Ground state of 7 particles with the Yukawa repulsion exp(−r)/r on a prolate spheroid

7 identical classical particles lie on the spheroid ρ² + (z/3)² = 1 (ρ is the distance from the z axis). Each of the 21 pairs adds v = exp(−r)/r, with r the straight-line distance. Enclose the lowest energy E₀ over all configurations.

Bounds, including the cost of any other n, are rounded outwards (lower ones down, upper ones up). Gaps come from the printed bounds, and shares of the gap are rounded so that they add up.

The tangent in r² at r = 4.58 gives v ≥ 0.008486 − 0.00029781r² (rounded outwards). All points lie in a ball of squared radius 9, so Σ_pairs r² ≤ 441, and E₀ ≥ 0.046. A regular 7-gon at ρ = 1 has the distances 0.868, 1.564, 1.95. Unrounded, they give v = 0.484, 0.134, 0.0730, so E₀ ≤ 4.84.

The best of 600 numerical descents (point group C2), with its particles grouped by place on the meridian, and with distances and energies from the unrounded positions:
particles | ρ | z | azimuths φ (°) | nearest r
1 | 0.09 | 2.988 | 0 | 1.787
1 | 0.87 | 1.479 | 196 | 1.787
1 | 0.946 | 0.975 | 51 | 1.801
1 | 1 | 0 | 288 | 1.972
1 | 0.946 | −0.975 | 165 | 1.801
1 | 0.87 | −1.479 | 20 | 1.787
1 | 0.09 | −2.988 | 216 | 1.787
Pairs between rows add 0.895402. The total, verified and rounded up, gives E₀ ≤ 0.8955.

Let K(x, x′) = Σ_m K_m(s, s′) cos m(φ − φ′), s being the place on the meridian. If each K_m is a positive semidefinite form in a few functions of s, then Σ_ij K, with i = j included, is a sum of squares. Subtracting it and sharing the one-body terms among the pairs gives E₀ ≥ 21 min [v − 2K(x, x′) + W(x) + W(x′)] with W = −K(x, x)/6. With functions adapted to the trial configuration above, a semidefinite program picks K at sampled positions, and the minimum is then bounded rigorously on small cells that cover all positions. Its dual, the relaxed optimum, is a pair distribution that no configuration need have. The table gives its (uncertified) particle count and mean z in zones cut midway between the rows above, omitting zones with under 0.01 and merging neighbours whose means nearly coincide. Gaps are relative to 7a|v′(a)| = 1.82, with a = 1.79 the median nearest distance.
functions for m = 0, 1, … | relaxed optimum | lower bound | gap | seconds
4 1 | 1.71 at 2.97, 0.39 at 1.33, 1.43 at 0.72, 1.4 at −0.75, 0.39 at −1.43, 1.68 at −2.97 | 0.531 | 20% | 6.4
6 2 | 1.23 at 2.93, 0.4 at 1.61, 1.68 at 0.89, 0.39 at 0.01, 1.68 at −0.89, 0.4 at −1.6, 1.22 at −2.93 | 0.8353 | 3.3% | 7.5
7 5 2 | 1.01 at 2.99, 1.34 at 1.44, 0.84 at 0.66, 0.61 at ≈0, 0.85 at −0.65, 1.34 at −1.44, 1.01 at −2.99 | 0.8854 | 0.55% | 8.5
10 7 5 3 1 | 0.99 at 2.99, 1.19 at 1.44, 1.06 at 0.78, 0.51 at 0.01, 1.05 at −0.78, 1.21 at −1.44, 0.99 at −2.99 | 0.8911 | 0.24% | 8.1
13 11 9 7 5 2 | 1 at 2.99, 1.12 at 1.42, 0.88 at 0.94, 0.99 at ≈0, 0.88 at −0.93, 1.13 at −1.42, 1 at −2.99 | 0.8936 | 0.10% | 13

Of the best kernel's gap of 0.0019 (with shares from unrounded values), 60% is the trial's Σ_ij K, led by m = 3 (35%), m = 4 (10%), m = 2 (10%) and m = 1 (3%). Passing from sampled positions to whole cells loses 27%, and the rest is pairs above the minimum.

The number n of particles with |z| < 3 cos(7π/32) ≈ 2.319 is 5 in the trial and 5 in the best kernel's relaxed optimum. Once n is fixed, pairs with two, one or no particles there can have separate minima. For n = 5 a new kernel gives 10 × 0.0445322 + 10 × 0.0421822 + 1 × 0.0255703 ≥ 0.8927. One more kernel is made for n = 0 to 4 together and one for n = 6 to 7 together (34 s in all), and each n takes the best bound from any kernel, the earlier ones included:
n | E, at least
0 to 2 | 1.1601
3 | 1.0638
4 | 0.9662
5 | 0.8936
6 | 0.9550
7 | 1.0217
Every ground state thus has n = 5, and any other n costs at least 0.059 more. In all, 0.8936 ≤ E₀ ≤ 0.8955, a gap of 0.10% against the tangent's 47%.